An electron and a repulsive charge in a disc with a magnetic field: Temple and Lehmann bounds

In effective atomic units, H = ½(−i∇ + A)² + 1/r acts in the 2D continuum region r < 5, with ψ = 0 at r = 5. The vector potential A_φ = 0.125r describes a uniform field B = 0.25. States go as e^(imφ). Enclose E, the lowest level with m = −2. Levels are counted within that sector.

Bounds, including intermediate ones, are rounded outwards (lower ones down, upper ones up). Gaps and percentages come from the printed numbers.

If E < ρ ≤ E₂, the second level, then (H − E)(H − ρ) ≥ 0. That gives Temple's E ≥ ⟨H⟩ − variance/(ρ − ⟨H⟩) whenever ⟨H⟩ < ρ. Here ½(m/r + A_φ)² = 2/r² − 0.25 + 0.0078125r². Since 1/r − 0.25 + 0.0078125r² ≥ 0.125, and the second level without it is at least 1.416, E₂ ≥ 1.541. Rounding down, take ρ = 1.54.

Put r = 5x and write the radial function as r² f(x). On 0 < x < 1,
  Hf = [−64x f″ − 320f′ + (640 − 800x + 625x³)f]/(3200x).
The measure is x⁵ dx, and f needs f(1) = 0. The first three basis functions are
  f₁ = 1 − x,  Hf₁ = (3/10)/x − 9/20 + (1/4)x + (25/128)x² − (25/128)x³
  f₂ = x − x²,  Hf₂ = −(1/10)/x + 11/25 − (9/20)x + (1/4)x² + (25/128)x³ − (25/128)x⁴
  f₃ = x² − x³,  Hf₃ = −6/25 + (31/50)x − (9/20)x² + (1/4)x³ + (25/128)x⁴ − (25/128)x⁵
i, j | ⟨fᵢ, fⱼ⟩ | ⟨fᵢ, Hfⱼ⟩ | ⟨Hfᵢ, Hfⱼ⟩
1, 1 | 1/168 | 989/230400 | ≈0.00371373842
1, 2 | 1/252 | 1319/443520 | ≈0.00304764622
2, 2 | 1/360 | 20401/8870400 | 2149957/702873600
1, 3 | 1/360 | 3869/1774080 | ≈0.00272044223
2, 3 | 1/495 | 105269/57657600 | 3079831/1013760000
3, 3 | 1/660 | 886453/576576000 | ≈0.00322112634

Alone, f₁ has ⟨H⟩ = 6923/9600 ≈ 0.721 and variance 0.1039. Subtracting 0.1039/0.819 ≈ 0.127 gives E ≥ 0.594.
The 2×2 secular equation ε² − 2.55401ε + 1.30576 ≈ 0 has roots 0.70694 and 1.8471 (rounded up), so E ≤ 0.70694. Lehmann's vector, which maximizes the Temple bound, is near
  f = 3f₁ − 2f₂ = 3 − 5x + 2x²,
  Hf = (11/10)/x − 223/100 + (33/20)x + (11/128)x² − (125/128)x³ + (25/64)x⁴,
with ⟨H⟩ = 43093/60544 ≈ 0.71176 and variance 0.02594. Subtracting 0.02594/0.8282 ≈ 0.03132 gives E ≥ 0.6804.
The 3×3 secular equation ε³ − 6.103262ε² + 10.12996ε − 4.435267 ≈ 0 has roots 0.69736, 1.7305 and 3.6755 (rounded up), so E ≤ 0.69736. Lehmann's vector is near
  f = 2f₁ + 11f₂ − 10f₃ = 2 + 9x − 21x² + 10x³,
  Hf = −(1/2)/x + 317/50 − (213/20)x + (489/64)x² − (95/128)x³ − (525/128)x⁴ + (125/64)x⁵,
with ⟨H⟩ ≈ 0.69858 and variance 0.002434. Subtracting 0.002434/0.8414 ≈ 0.00289 gives E ≥ 0.69569.

More polynomials close the gap, which is given relative to Δ = E₂ − E ≈ 0.966:
functions | Ritz upper | Temple with Ritz's vector | Lehmann lower | gap/Δ | seconds
1 | 0.73 | 0.59 | 0.59 | 0.14 | 0.002
2 | 0.707 | 0.665 | 0.681 | 0.027 | 0.003
3 | 0.6974 | 0.6923 | 0.6957 | 0.0018 | 0.003
4 | 0.69712 | 0.69625 | 0.69671 | 4.2e-4 | 0.004
6 | 0.6970500 | 0.6970453 | 0.6970476 | 2.5e-6 | 0.007
8 | 0.6970498388 | 0.6970498290 | 0.6970498342 | 4.8e-9 | 0.01

The lower bound that each floor gives, with three functions (the last is min Hψ/ψ for a polynomial with one node):
floor | ρ | Lehmann
potential's minimum | 1.541 | 0.69577
local energy | 1.662 | 0.69617
At ρ = 1.54, raising the lower bound from 0.6957 to 0.6970498342 closes 79% of the 3-function gap.

Local-energy bounds on the lowest level at five values of m:
m | lower | upper
1 | 0.87421 | 0.87422
0 | 0.66301 | 0.66302
−1 | 0.62421 | 0.62422
−2 | 0.69704 | 0.69705
−3 | 0.84166 | 0.84167
So E lies above the lowest levels of m = 0 and −1, and below every level of m = 1 and −3.